Moment hierarchy for the spin-1/2 Heisenberg model on the triangle-decorated simple cubic lattice, J = (1, 1)

Spins 1/2 sit on the infinite simple cubic lattice with an extra site joined to both ends of every bond. Its 3D cell has four sites (A, B1 to B3), and A(1,0,0) is A shifted by (1,0,0) cells. Each cell's nine bonds form two symmetry classes:
class 1, J₁ = 1: A–A(1,0,0), A–A(0,1,0), A–A(0,0,1) (original bonds, making a connected net)
class 2, J₂ = 1: A–B1, A–B1(0,1,0), A–B2, A–B2(0,0,1), A–B3, A–B3(−1,0,0) (making a connected net)
H = Σ J Sᵢ·Sⱼ counts each bond once, with ħ = 1. Bound the ground-state energy per site, e.

Bounds and proved ranges are rounded outwards (lower ends down, upper ends up), and a tiny safety margin can shift even round values. Gaps and percentages come from the printed numbers.

Let c₁, c₂ be the means of ⟨S·S⟩ over each class. Then e = 0.75 c₁ + 1.5 c₂. Adding angular momenta shows c₁ + 2c₂ ≥ −3/4 on a triangle (A, B1, A(0,−1,0)). Multiplying by 0.75 gives e ≥ −0.5625.

Any state bounds e from above. These repeat a unit along the given cell vectors, perhaps with commuting or disjoint gates on top, so that interval arithmetic can evaluate them on the infinite lattice.
optimized unit | repeated by | e ≤
eight unentangled spins | (1,1,0) (1,0,1) (0,1,1) | −0.2812
eight spins with 18 commuting gates exp(−iθSᶻSᶻ), one a bond, in local axes | (1,1,0) (1,0,1) (0,1,1) | −0.3784
one 16-site cluster | (1,0,1) (1,0,−1) (0,2,0) | −0.3648
one 16-site cluster joined by three 4-site gates | (1,0,1) (1,0,−1) (0,2,0) | −0.3921

The matrix ⟨P†Q⟩ over any list of operators is positive semidefinite in every state. A ground state averaged over symmetries keeps its energy, so entries can be equated under translations and 48 point operations, and many vanish or coincide by spin symmetries and time reversal. Optimizing over the remaining entries, or moments, is a semidefinite program, whose dual certificate is verified in interval arithmetic. Lists are centred on A and B1, with 1 included, and reach is the sum of an operator's sites' distances from the centre, in bonds. For example, with A, A(1,0,0), B1 as sites 0 to 2, the matrix's real part, summed over components, includes
P \ Q | S₀ | S₁ | S₂ | iS₀×S₁ | iS₀×S₂
S₀ | 3/4 | c₁ | c₂ | −c₁ | −c₂
S₁ | c₁ | 3/4 | ⟨S₁·S₂⟩ | c₁ | 0
S₂ | c₂ | ⟨S₁·S₂⟩ | 3/4 | 0 | c₂
iS₀×S₁ | −c₁ | c₁ | 0 | 3/8 − (1/2)c₁ | (1/2)⟨S₁·S₂⟩
iS₀×S₂ | −c₂ | 0 | c₂ | (1/2)⟨S₁·S₂⟩ | 3/8 − (1/2)c₂

rung | operators added (how many at each centre) | moments | e ≥ | relative gap to −0.3921 | uncertified c₁, c₂ | seconds
1 | Sᵢ to reach 1 (13+3) | 8 | −0.8438 | 115% | −0.37, −0.38 | <0.1
2 | Sᵢ to reach 2 (61+23) | 40 | −0.8438 | 115% | −0.37, −0.38 | <0.1
3 | Sᵢ·Sⱼ on bonds to reach 4 (108+37) | 139 | −0.5626 | 43% | −0.16, −0.30 | 0.2
4 | Sᵢ×Sⱼ on bonds to reach 4 (108+37) | 336 | −0.4762 | 21% | −0.08, −0.28 | 0.7
5 | rank-2 SᵢSⱼ on bonds to reach 4 (108+37) | 336 | −0.4762 | 21% | −0.08, −0.28 | 0.7
6 | products of spins two steps apart to reach 2 (324+60) | 1251 | −0.4382 | 12% | −0.09, −0.25 | 8
7 | Sᵢ to reach 3 (177+95); Sᵢ·Sⱼ on bonds to reach 5 (264+129); rank-2 SᵢSⱼ on bonds to reach 5 (264+129); products of spins two steps apart to reach 3 (576+120) | 4125 | −0.4360 | 11% | −0.08, −0.25 | 52
Rank 2 is the symmetric traceless part of the tensor product, and pairs two steps apart get all three products. The levels of a six-arm star require 6c₂ ≥ −2, but rungs 1 and 2 have −2.28 and −2.28. Rung 3 has −1.80.

Starting from rung 6's −0.4382, each group of operators is either dropped or extended by one shell, and the extensions' gains were used to choose rung 7:
operators | e ≥ if dropped | next reach (how many) | moments | e ≥ if extended
Sᵢ | −0.4408 | 3 (177+95) | 1319 | −0.4365
Sᵢ·Sⱼ on bonds | −0.4383 | 5 (264+129) | 1734 | −0.4382
Sᵢ×Sⱼ on bonds | −0.4408 | 5 (264+129) | 2195 | −0.4382
rank-2 SᵢSⱼ on bonds | −0.4383 | 5 (264+129) | 2678 | −0.4382
products of spins two steps apart | −0.4762 | 3 (576+120) | 2336 | −0.4367
Dropping products of spins two steps apart costs most, 0.038 or 82% of that rung's gap. Of the extensions that were run, that of Sᵢ gains most, 0.0017 or 3.7% of that rung's gap. Adding Sᵢ·Sⱼ on bonds gained 0.2812 at first, but only 0.0001 of that is lost by dropping them now.

Rung 7 raises the −0.5625 worked out above to −0.4360, with a separate certificate that isn't printed. So −0.4360 ≤ e ≤ −0.3921, which is 0.1109 to 0.1548 below the unentangled state's −0.2812. Minimizing and maximizing a mean under rung 6 and e ≤ −0.3921 bounds it too.
symmetry-averaged mean | rung 7, uncertified | best trial state | proved range
c₁ | −0.077 | 0.069 | −0.262 to 0.126
c₂ | −0.252 | −0.296 | −0.324 to −0.130
S·S on A–B1(1,0,0) (2 steps) | 0.055 | not run | −0.171 to 0.161
S·S on A–A(1,1,0) (2 steps) | −0.002 | not run | −0.133 to 0.229
S·S on A–B1(1,0,1) (3 steps) | −0.003 | not run | −0.264 to 0.248
S·S on A–A(1,1,1) (3 steps) | 0.007 | not run | ≥ −0.321

At other values of J₂, rung 6 and a state with commuting gates, its repeating unit and angles chosen afresh for each row, give these bounds, beside the rung's uncertified means:
J₂ | e ≥ | e ≤ | relative gap | c₁ | c₂ | S·S on A–B1(1,0,0)
0.25 | −0.2519 | −0.2278 | 11% | −0.29 | −0.08 | 0.06
0.5 | −0.2944 | −0.2501 | 18% | −0.26 | −0.14 | 0.08
0.75 | −0.3554 | −0.2930 | 21% | −0.19 | −0.19 | 0.06
1.25 | −0.5388 | −0.4930 | 9.3% | 0.002 | −0.29 | −0.07
1.5 | −0.6505 | −0.6093 | 6.8% | 0.05 | −0.30 | −0.10
2 | −0.8840 | −0.8447 | 4.7% | 0.09 | −0.32 | −0.12